The 0–0 Franck–Condon factor for ²³Na³²S⁻ → ²³Na³²S

In the photodetachment of ²³Na³²S⁻, each electronic state has a vibrational Hamiltonian H = −B d²/dρ² + V on ρ = r/rₑ > 0, where r is the bond length and z = 1 − 1/ρ. In cm⁻¹, for the reduced mass 13.373 u, without rotation or electron spin:

²³Na³²S⁻ (¹Σ⁺): rₑ = 2.433 Å, B = 0.213, V = 125900z² − 183000z³ − 119000z⁴ + 122000z⁵ + 3200000z⁶, fitted to CCSD(T)/def2-TZVPPD energies from 2.12 to 2.91 Å.
²³Na³²S (²Π): rₑ = 2.487 Å, B = 0.2038, V = 134900z² − 133000z³ − 5000z⁴ − 9000z⁵ + 1800000z⁶, fitted to CCSD(T)/def2-TZVPP energies from 2.19 to 2.99 Å.

Outside those ranges each V is only made to keep a single well. These rounded numbers define the problem. Use energy bounds to enclose q, the squared overlap in r of the two exact ground states. All claims are about this model, not about experiment.

Bounds, including any figure marked "at least", are rounded outwards (lower ones down, upper ones up), with Eckart's ε − L and α rounded up, and β − L down. Percentages, ratios and ⟨V⟩ (as ε less the kinetic energy) come from the printed numbers, but ε − L for several functions does not.

If a trial state has energy ε, and L ≤ E₀ and ε < β ≤ E₁, then Eckart's inequality limits its angle α from the ground state: sin²α ≤ (ε − L)/(β − L), in radians. A better L is Temple's, ε − σ²/(β − ε), where σ² is the energy variance. Kratzer's potential D(z − η)² supplies a first L, and β, through its levels D(1 − η)²(1 − g/n²), with g = D/B and n = v + ½ + √(g + ¼).

For ²³Na³²S⁻, V ≥ 87340(z − 0.00045)² − 0.06 (g = 410050) gives L = 136.1, and V ≥ 87900(z − 0.002)² − 2 gives β = 405.4. The state ρ^766.1 exp(−764ρ) has kinetic energy 0.213·764²/1531.2 = 81.196 and ⟨V⟩ ≈ 81.909, so ε ≤ 163.105. Then sin²α ≤ 27.1/269.3, and α ≤ 0.323. Its energy variance is 55.46, so Temple's bound is L = 162.875, which gives sin²α ≤ 0.230/242.5 and α ≤ 0.0309. On a grid, uncertified, α = 0.0077.

For ²³Na³²S, V ≥ 108200(z − 0.00024)² − 0.04 (g = 530910) gives L = 148.2, and V ≥ 108000z² gives β = 443.7. The state ρ^813.74 exp(−812ρ) has kinetic energy 0.2038·812²/1626.48 = 82.6166 and ⟨V⟩ ≈ 82.8793, so ε ≤ 165.4959. Then sin²α ≤ 17.3/295.5, and α ≤ 0.245. Its energy variance is 24.79, so Temple's bound is L = 165.4067, which gives sin²α ≤ 0.0892/278.2 and α ≤ 0.0180. On a grid, uncertified, α = 0.0050.

In r the trial states decay as exp(−314.01562r) and exp(−326.49779r), and peak at 2.4397 and 2.4923 Å. With I(n, k) = Γ(n)/kⁿ their overlap is

I(1580.84, 640.51341)/√(I(1533.2, 628.03124)·I(1628.48, 652.99558)) ≈ 0.91403 ≈ cos 0.41769.

Angles between states obey the triangle inequality, so with Temple's bounds the exact states are 0.41769 ± 0.0489 apart, and 0.797 ≤ q ≤ 0.871. The table's later rows mix in neighbouring powers of ρ, equally on both sides, and θ is the angle between the two trial states.

functions | L from | ε − L of ²³Na³²S⁻ | α of ²³Na³²S⁻ | ε − L of ²³Na³²S | α of ²³Na³²S | θ | q | width/0.835420 | time
1 | Kratzer | 27.1 | 0.323 | 17.3 | 0.245 | 0.4177 | [0.30, 1.00] | 84% | –
1 | Temple | 0.230 | 0.0309 | 0.0892 | 0.0180 | 0.41769 | [0.797, 0.871] | 8.9% | 5 ms
3 | Temple | 0.228 | 0.0307 | 0.0891 | 0.0179 | 0.41805 | [0.797, 0.870] | 8.7% | 8 ms
5 | Temple | 0.000213 | 0.000938 | 3.64×10⁻⁵ | 0.000362 | 0.417761 | [0.8344, 0.8364] | 0.24% | 10 ms
7 | Temple | 8.28×10⁻⁶ | 0.000185 | 2.37×10⁻⁷ | 2.92×10⁻⁵ | 0.4177607 | [0.83523, 0.83556] | 0.040% | 20 ms
9 | Temple | 1.67×10⁻⁷ | 2.63×10⁻⁵ | 1.12×10⁻⁸ | 6.35×10⁻⁶ | 0.41776065 | [0.835371, 0.835420] | 0.0059% | 30 ms

Three functions gain almost nothing over one. From 1 to 9 functions the sum of Temple's two gaps shrinks 1800000-fold, but that of the angles, which go as their square roots, only 1500-fold. In the last row ²³Na³²S⁻ contributes 81% of the total. Harmonic states exp(−a(r − rₑ)²/2), with a₁ = 129.879 and a₂ = 131.538 Å⁻² and centres 0.054 Å apart, would give q = [2√(a₁a₂)/(a₁ + a₂)]·exp(−0.054²a₁a₂/(a₁ + a₂)) ≈ 0.82647, too low by at least 0.0088. Since q > ½, no other level of ²³Na³²S can take a larger share than v = 0. The nine functions put the zero-point energies in [163.04825, 163.04826] and [165.47108, 165.47109], so it changes by an amount in [2.422820, 2.422840] cm⁻¹.

Gaps and ratios use the printed bounds unless stated. Intermediate decimals and uncertified values are each rounded from full precision.